Relaxation rate of a birth–death process with cooperative self-activation

A count n = 0, 1, 2, … rises by one at rate b(n) = 3 + 6n²/(n² + 1) (inflow + cooperative self-activation) and falls by one at rate d(n) = n + 12 min(n, 1) (decay + service). Bound the generator's gap Δ, with no cut-off on n.

Bounds are rounded outwards (lower ones down, upper ones up), and the constant B in Hardy's inequality is rounded up. Percentages come from the printed bounds.

For any observable f, the differences f(n+1) − f(n) decay under a tridiagonal matrix whose row n is −d(n), a(n) = b(n) + d(n+1), −b(n+1). Constants drop out, so its lowest level is Δ. A positive trial vector with successive ratios v(n) gives Chen's Barta-type bound Δ ≥ inf κ(n), κ = a(n) − d(n)/v(n−1) − b(n+1)v(n).
With v = 1, κ = (n⁴ + 2n³ + 3n² − 10n − 4)/[(n² + 1)(n² + 2n + 2)] for n ≥ 1, and runs 10, −0.8, 0.4, 64/85, 0.878, 0.931, …. Its least value is at n = 1, and gives no bound.
With v = 9/7, κ = (14n⁵ + 97n⁴ + 180n³ + 343n² − 590n − 132)/[63(n² + 1)(n² + 2n + 2)] for n ≥ 1, and runs 58/7, −44/315, 10/9, 1.62, 1.93, 2.18, …. Its least value is at n = 1, and gives no bound.

From π(n+1)/π(n) = b(n)/d(n+1), the equilibrium π runs 0.697, 0.161, 0.069, 0.036, 0.019, 0.0096, 0.0047, 0.0022, …, with median 0. Hardy's inequality gives Δ ≥ 1/(4B), where B is the largest product of a tail's probability and the resistance Σ1/(πb) between it and the median. From the unrounded π, the largest is 0.0369 × 6.69 for n ≥ 4. So Δ ≥ 1/(4 × 0.247) ≥ 1.01.

To force κ ≥ x, take p(n) = b(n+1)v(n) from the pivots p(n) = a(n) − x − b(n)d(n)/p(n−1):
n | b | d | a | p at x = 2.33, rounded down | at 2.34, up
0 | 3 | 0 | 16 | 13.67 | 13.66
1 | 6 | 13 | 20 | 11.964 | 11.95
2 | 7.8 | 14 | 22.8 | 11.342 | 11.322
3 | 8.4 | 15 | 24.4 | 10.96 | 10.932
4 | 147/17 | 16 | 436/17 | 10.693 | 10.652
5 | 114/13 | 17 | 348/13 | 10.497 | 10.435
6 | 327/37 | 18 | 1030/37 | 10.352 | 10.253
7 | 8.88 | 19 | 28.88 | 10.251 | 10.085
8 | 579/65 | 20 | 1944/65 | 10.198 | 9.9025
9 | 366/41 | 21 | 1268/41 | 10.214 | 9.656
10 | 903/101 | 22 | 3226/101 | 10.353 | 9.2306
11 | 546/61 | 23 | 2010/61 | 10.735 | 8.308
12 | 1299/145 | 24 | 4924/145 | 11.6 | 5.7392
13 | 762/85 | 25 | 2972/85 | – | −6.4256
As p(12) ≥ (5/4)b(13), continue with v = 5/4. Then κ(13 + j) − 2.33 ≥ (10j⁵ + 611j⁴ + 14784j³ + 176640j² + 1037872j + 2382440)/[50(j² + 28j + 197)(j² + 26j + 170)] ≥ 0, so Δ ≥ 2.33. The pivot −6.4256 shows that a finite block has a level at or below 2.34, so Δ ≤ 2.34.

The same two tests, with x optimized:
pivots kept | tail v | Δ ≥ | Δ ≤ | width over the best upper bound | seconds
3 | 4/3 | 1.62 | 5.87 | 182% | 0.2
6 | 11/9 | 2.257 | 3.05 | 34% | 0.2
9 | 8/7 | 2.3304 | 2.48 | 6.4% | 0.2
11 | 9/8 | 2.3330 | 2.374 | 1.8% | 0.2
14 | 11/10 | 2.33426 | 2.3385 | 0.18% | 0.2
17 | 11/10 | 2.33435 | 2.33463 | 0.012% | 0.2
20 | 11/10 | 2.33436 | 2.33438 | <0.001% | 0.2

So 2.33436 ≤ Δ ≤ 2.33438, a width of under 0.001% of the upper bound. Hardy reaches 43% of that bound. The test function n has ⟨b⟩/Var n ≈ 4.219/1.355, about 1.33 times that bound (uncertified).